Anisotropic Rabi model with a Stark term and a Kerr term: fifth level of a sector

A doublet (σz = ±1, σ₊ = σ₋† = |↑⟩⟨↓|) couples to an untruncated oscillator a. In units of a's quantum,
H = a†a + 0.25σz − 0.5σz a†a + 0.5a†²a² + 1.5(aσ₊ + a†σ₋) + 0.6(a†σ₊ + aσ₋).
Enclose the fifth-lowest eigenvalue E among the states that H connects to |0,↓⟩ (no quanta).

Bounds are rounded outwards (lower ones down, upper ones up). Gaps come from the printed numbers.

aσ₊ annihilates |0,↓⟩, and a†σ₊ and a†σ₋ alternately generate |0,↓⟩, |1,↑⟩, |2,↓⟩, |3,↑⟩, |4,↓⟩, …. In this chain d(n) = ⟨n|H|n⟩ and β(n) = ⟨n−1|H|n⟩², counting sites from 0.
|2j,↓⟩: d(2j) = 2j − 0.25 + 0.5(2j) + 0.5(2j)(2j−1) = 2j² + 2j − 0.25, β(2j) = 2.25(2j).
|2j+1,↑⟩: d(2j+1) = (2j+1) + 0.25 − 0.5(2j+1) + 0.5(2j+1)(2j) = 2j² + 2j + 0.75, β(2j+1) = 0.36(2j+1).
Thus d = −0.25, 0.75, 3.75, 4.75, 11.75, 12.75, 23.75, 24.75, … and β = 0, 0.36, 4.5, 1.08, 9, 1.8, 13.5, 2.52, ….

For any weight q > 0, a link can lower the energy by at most qψ(n)² + (β/q)ψ(n−1)², by a completed square. So H ≥ diag R, with R(n) = d(n) − q(n) − β(n+1)/q(n+1) and q(0) = 0. For the tail, q(2j) = 1.5(2j) and q(2j+1) = 1.5(2j+1) give
R(2j) = 2j² + 2j − 0.25 − 1.5(2j) − 0.24 = 2j² − j − 0.49,
R(2j+1) = 2j² + 2j + 0.75 − 1.5(2j+1) − 1.5 = 2j² − j − 2.25.
Beyond site 8, R(n) ≥ R(9) = 25.75 ≥ x = 10.911, so there the pivots of H − x, eliminated inwards by p(n) = d(n) − x − β(n+1)/p(n+1), are at least q(n). From q(9) = 13.5, rounding down:
p(8): 28.839 − 3.24/13.5 → 28.599
p(7): 13.839 − 18/28.599 → 13.209
p(6): 12.839 − 2.52/13.209 → 12.648
p(5): 1.839 − 13.5/12.648 → 0.771
p(4): 0.839 − 1.8/0.771 → −1.496
p(3): −6.161 + 9/1.496 → −0.145
p(2): −7.161 + 1.08/0.145 → 0.287
p(1): −10.161 − 4.5/0.287 → −25.841
p(0): −11.161 + 0.36/25.841 → −11.148
With four negative pivots, Sylvester's law of inertia allows at most four levels below x, so E ≥ 10.911.

Cutting the chain after site 8 can only raise each level (Ritz). At x = 10.913, rounding up:
p(8): 28.837 → 28.837
p(7): 13.837 − 18/28.837 → 13.213
p(6): 12.837 − 2.52/13.213 → 12.647
p(5): 1.837 − 13.5/12.647 → 0.77
p(4): 0.837 − 1.8/0.77 → −1.5
p(3): −6.163 + 9/1.5 → −0.163
p(2): −7.163 + 1.08/0.163 → −0.537
p(1): −10.163 + 4.5/0.537 → −1.783
p(0): −11.163 + 0.36/1.783 → −10.961
Five are negative, so E < 10.913.

Likewise, with more digits and enough sites to converge, for levels 1 to 6:
level | uncoupled | lower | upper
1 | −0.25 | −0.8625 | −0.8624
2 | 0.75 | 0.1910 | 0.1911
3 | 3.75 | 3.2234 | 3.2235
4 | 4.75 | 5.2947 | 5.2948
5 | 11.75 | 10.9123 | 10.9124
6 | 12.75 | 13.5959 | 13.5960
Levels 1 and 2 stay at least 1.05 apart.

Levels 4 to 6 have the mean spacing D ≈ 4.15. Each row is a separate certificate, whose pivots keep more digits than the worked ones.
last site kept | lower (pivots) | upper (chain cut there) | gap/D | time
4 | 3.75 (tail) | 12.88 | 2.2 | 3 ms
5 | 10.59 | 11.58 | 0.24 | 4 ms
6 | 10.909 | 10.923 | 0.0034 | 4 ms
7 | 10.9116 | 10.9129 | 3.1e-4 | 3 ms
9 | 10.91238976 | 10.91238988 | 2.9e-8 | 3 ms
10 | 10.9123898409 | 10.9123898412 | 7.2e-11 | 4 ms
(tail): set by the least R further out.

The uncertified eigenvector's largest weights are 66.7% on |5,↑⟩, 22.0% on |4,↓⟩ and 5.6% on |6,↓⟩, with ⟨a†a⟩ ≈ 4.72 and ⟨σz⟩ ≈ 0.445.